Linear H₄³⁺ along a magnetic field of 4.7e7 T

Nuclei of charges 1, 1, 1 and 1 are fixed on the z axis at −0.6, −0.2, 0.2 and 0.6, at distances r₁, r₂, r₃ and r₄ from the electron. In atomic units the nonrelativistic electron has H = ½(p + A)² − 100 − 1/r₁ − 1/r₂ − 1/r₃ − 1/r₄, with A = 100(−y, x, 0), so B = 200, and the lowest Landau level is at 0. In the 3D continuum, enclose E, the second level with L_z = 0.

Bounds, including those on constants and percentages, are rounded outwards (lower ones down, upper ones up), as are the least and greatest depths. Gaps and percentages come from the printed numbers.

The Landau level n costs 200n. Let Vₙ(z) be the attraction's element between levels 0 and n. A unit charge at the origin has V₀ = 10·g, with ζ = 10·|z| and g = √π exp(ζ²) erfc ζ. That peaks at √(100π) ≤ 17.8, where (Vₙ/V₀)² = 1/4, 9/64 and 25/256 for n = 1, 2, 3, and falls as 1/|z| − 0.005/|z|³. On n ≥ 1, a computed matrix norm gives 1/r ≤ 1.61n√B, so the attraction uses at most 4·1.61/√200 ≤ 0.46 of those levels' cost. Completing the square on them puts E between the second levels of the 1D wells V₀ (of all the nuclei) and
  W = V₀ + Y/0.54,  Y = Σ Vₙχₙ over all n ≥ 1.
Freezing z gives χₙ = Vₙ/(200n), and Schur's test allows the smoothed χₙ = (200n + ½p_z²)⁻¹Vₙ. The table's Y is summed from unrounded Vₙ.
z | axial attraction | V₀ | V₁ | V₂ | frozen Y | smoothed Y
0 | 13.3 | 12.3 | 0.784 | 0.15 | 0.0031 | 0.0049
0.2 | ∞ | 23.8 | 9.00 | 6.7 | 0.70 | 0.36
0.4 | 12.7 | 11.7 | 0.767 | 0.15 | 0.0030 | 0.0047
0.6 | ∞ | 22.2 | 8.94 | 6.7 | 0.70 | 0.36
0.625 | 44.4 | 18.0 | 5.25 | 3.2 | 0.18 | 0.15
0.65 | 24.2 | 15.0 | 3.24 | 1.7 | 0.062 | 0.066
0.7 | 13.9 | 11.4 | 1.41 | 0.50 | 0.011 | 0.015
0.8 | 8.38 | 7.88 | 0.399 | 0.073 | 8.1e-4 | 0.0013
1.1 | 4.47 | 4.42 | 0.0457 | 0.0020 | 1.0e-5 | 1.2e-5
2.6 | 1.59 | 1.58 | 0.00136 | 3.9e-6 | 9.2e-9 | 9.3e-9

The nodes of u″ = −q²u, q² = 2(depth + ε), count the levels below ε. Take ε = −12.31 with the frozen W's greatest depth in each step, and ε = −7.98 with V₀'s least. Start from u(0) = 0, by symmetry, and carry q and u′/u unrounded.
z | greatest | q | final u′/u | least | q | final u′/u
0 to 0.18 | 21 | 4.17 | 4.47 | 12.3 | 2.94 | 5.03
0.18 to 0.24 | 25.2 | 5.08 | 2.25 | 17.9 | 4.45 | 2.91
0.24 to 0.31 | 18.2 | 3.43 | 1.22 | 13.3 | 3.26 | 1.78
0.31 to 0.46 | 13.5 | 1.54 | 0.718 | 11.6 | 2.69 | 0.493
0.46 to 0.53 | 14.6 | 2.14 | 0.376 | 12 | 2.84 | −0.0746
0.53 to 0.58 | 19.5 | 3.79 | −0.345 | 14.4 | 3.58 | −0.726
0.58 to 0.61 | 23.6 | 4.75 | −1.04 | 18.9 | 4.67 | −1.42
0.61 to 0.66 | 21.1 | 4.19 | −2.04 | 14.1 | 3.50 | −2.19
0.66 to 0.72 | 14.3 | 1.99 | −2.60 | 10.4 | 2.20 | −2.86
0.72 to 0.85 | 10.5 | 1.90i | −3.19 | 6.89 | 1.48i | −4.09
Beyond 0.85 the depths 6.91 and 0 add a node if u′/u < −3.29 and −3.99. With 0 and 1 nodes in z > 0, −12.31 ≤ E ≤ −7.98.

With fine steps, and χ₁ to χ_N smoothed and used in the trial f(z)(|0⟩ + Σχₙ|n⟩):
N | lower | upper | gap/binding | seconds
0 | −10.03 | −9.89 | 1.4% | 0.7
1 | −10.005 | −9.931 | 0.74% | 0.7
3 | −9.999 | −9.941 | 0.58% | 0.7
10 | −9.997 | −9.945 | 0.52% | 0.7
40 | −9.996 | −9.945 | 0.51% | 0.7
Relative gaps use the electron's binding energy at the best upper bound, 9.945, or about 270 eV. The adiabatic approximation, which keeps V₀ alone, has its level between −9.897 and −9.895. So the fine steps account for a gap of at most 0.021%, and that approximation misses between 0.48% and 1.1% of the binding.

The adiabatic state has ⟨V₀⟩ ≈ 13.3 and √⟨z²⟩ ≈ 0.584 (uncertified), and rms distance from the axis √(2/200) ≈ 0.100.

At spacing R the nuclei repel with (13/3)/R:
R | E from | to | total from | to
0.1 | −8.02 | −7.94 | 35.31 | 35.40
0.2 | −10.00 | −9.91 | 11.66 | 11.76
0.3 | −10.35 | −10.28 | 4.09 | 4.17
0.4 | −10.00 | −9.94 | 0.83 | 0.90
0.6 | −8.92 | −8.87 | −1.70 | −1.64
0.8 | −7.99 | −7.95 | −2.58 | −2.53
1.6 | −6.28 | −6.24 | −3.58 | −3.53
These points don't bracket a minimum. A lone H with L_z = 0 has its lowest level between −4.74 and −4.72, below every total here.